Quantum bond vibrations in a C₂₅H₁₅ skeleton with six six-membered rings

In a Su–Schrieffer–Heeger model without Coulomb terms, 25 π electrons in all, each of spin ½, move on 25 carbon atoms, bonded along 1–2–3–4–5–6–7–8–9–10–1, 3–25–24–23–5, 4–9, 6–14–15–16–17–18–13–14, 7–11–12–13, 16–22–21–20–19–17. The one-electron matrix h has −t on each of the 30 bonds, and each t is the coordinate of its own untruncated oscillator, with the potential (t − 1)²/κ and the quantum ω. In units of an unstrained bond's hopping, κ = 0.4 and ω = 0.1. Enclose the ground energy E, counted from the free oscillators' zero-point energy.

Bounds are rounded outwards (lower ones down, upper ones up), and both terms of a bond's energy are rounded so as to lower it. The tables' gaps come from the printed numbers.

At t = 1, det(x + h) = x(x − 1)²(x + 1)²(x²⁰ − 28x¹⁸ + 333x¹⁶ − 2206x¹⁴ + 8970x¹² − 23238x¹⁰ + 38474x⁸ − 39612x⁶ + 23692x⁴ − 7118x² + 749). The occupied Hückel levels are −2.575, −2.347, −2.048, −1.764, −1.645, −1.436, −1.291, −1.133, −1.000, −1.000, −0.795, −0.457, 0, the last singly, which before rounding give −34.979. A Lewis structure that doubles 1–10, 3–25, 4–9, 5–6, 7–8, 11–12, 13–18, 14–15, 16–22, 17–19, 20–21, 23–24, at t = 1.4, gives E ≤ −12·2.4 = −28.8.

At any geometry the electrons' energy is at least −tr|X|, with X = h − μ, and tr|X| ≤ tr(A + XA⁻¹X)/2 for every matrix A > 0. That is quadratic in the t's, so H lies above a set of softened harmonic oscillators. For μ = 0 and a diagonal A, each atom adds −A/2. A bond gains −ct², with c the mean of 1/A on its two atoms, and its ground energy is −c/(1 − κc) + (ω/2)(√(1 − κc) − 1).
A = 2, as in McClelland's bound, gives E ≥ −25·1 − 30(0.625 + 0.0053) = −43.909. Better, take A = 1.8 on the 15 atoms with two bonds and 2.2 on the ten atoms with three bonds:
eight bonds of type 2–2: c = 5/9, 1 − κc = 7/9, energy −0.7143 − 0.006
14 bonds of type 2–3: c = 50/99, 1 − κc = 79/99, energy −0.633 − 0.0054
eight bonds of type 3–3: c = 5/11, 1 − κc = 9/11, energy −0.5556 − 0.0048
So E ≥ −(15·1.8 + 10·2.2)/2 − 8·0.7203 − 14·0.6384 − 8·0.5604 = −43.6832.

From above, relaxing the bonds to t = 1 + κp, with p the bond order, moves the levels to −3.14, −2.88, −2.52, −2.19, −2.04, −1.80, −1.60, −1.39, −1.25, −1.23, −1.00, −0.62, 0, at an elastic cost of 4.169. From the unrounded levels, that determinant gives E ≤ −39.140, and mixing in states with one phonon and one electron–hole pair gives E ≤ −39.205 (40 ms). The tables give upper minus lower bound relative to the upper bound's gain over Hückel, here 4.226. The choice A = |X|, with μ at the Fermi level, makes the inequality exact at one geometry, but here μ lies on the half-filled level, so |X| is singular. The first two rows are worked above, and the last bound is a separate certificate with a full matrix A.
A | E ≥ | gap
a number | −43.909 | 111%
by number of bonds | −43.6832 | 106%
optimized (8 ms) | −39.514 | 7.3%

The optimized A leaves frequencies of 0.61 to 0.90 times ω. Against the determinant it loses 0.374, 24% of that in the potential's minimum and 76% in zero-point energy, while the phonon admixture gains 0.065. Uncertified:
bonds | relaxed t | mean t in the lower bound
1–2, 1–10, 24–25 | 1.27 | 1.27
2–3, 3–25, 6–7, 9–10 | 1.22 | 1.22
3–4, 16–22, 17–19 | 1.21 | 1.21
4–5 | 1.22 | 1.21
4–9, 16–17 | 1.20 | 1.20
5–6, 6–14, 12–13, 13–14 | 1.19 | 1.19
5–23, 8–9, 17–18, 20–21 | 1.23 | 1.23
7–8, 15–16 | 1.24 | 1.24
7–11 | 1.18 | 1.18
11–12 | 1.32 | 1.32
13–18, 23–24 | 1.26 | 1.26
14–15 | 1.25 | 1.25
19–20, 21–22 | 1.30 | 1.30

one change | range of relaxed t | E ≥, optimized A | E ≤ | gap
ω = 0.03 | as above | −39.301 | −39.160 | 3.4%
ω = 0.3 | as above | −40.035 | −39.314 | 17%
ω = 0.5 | as above | −40.512 | −39.405 | 25%
ω = 1 | as above | −41.621 | −39.583 | 44%
κ = 0.1 | 1.05 to 1.08 | −36.153 | −36.036 | 11%
κ = 0.2 | 1.09 to 1.16 | −37.281 | −37.093 | 8.9%
κ = 0.3 | 1.14 to 1.24 | −38.400 | −38.149 | 7.9%
κ = 1.2 | 1.48 to 2.03 | −48.363 | −47.649 | 5.6%
κ = 1.5 | 1.56 to 2.31 | −51.684 | −50.822 | 5.4%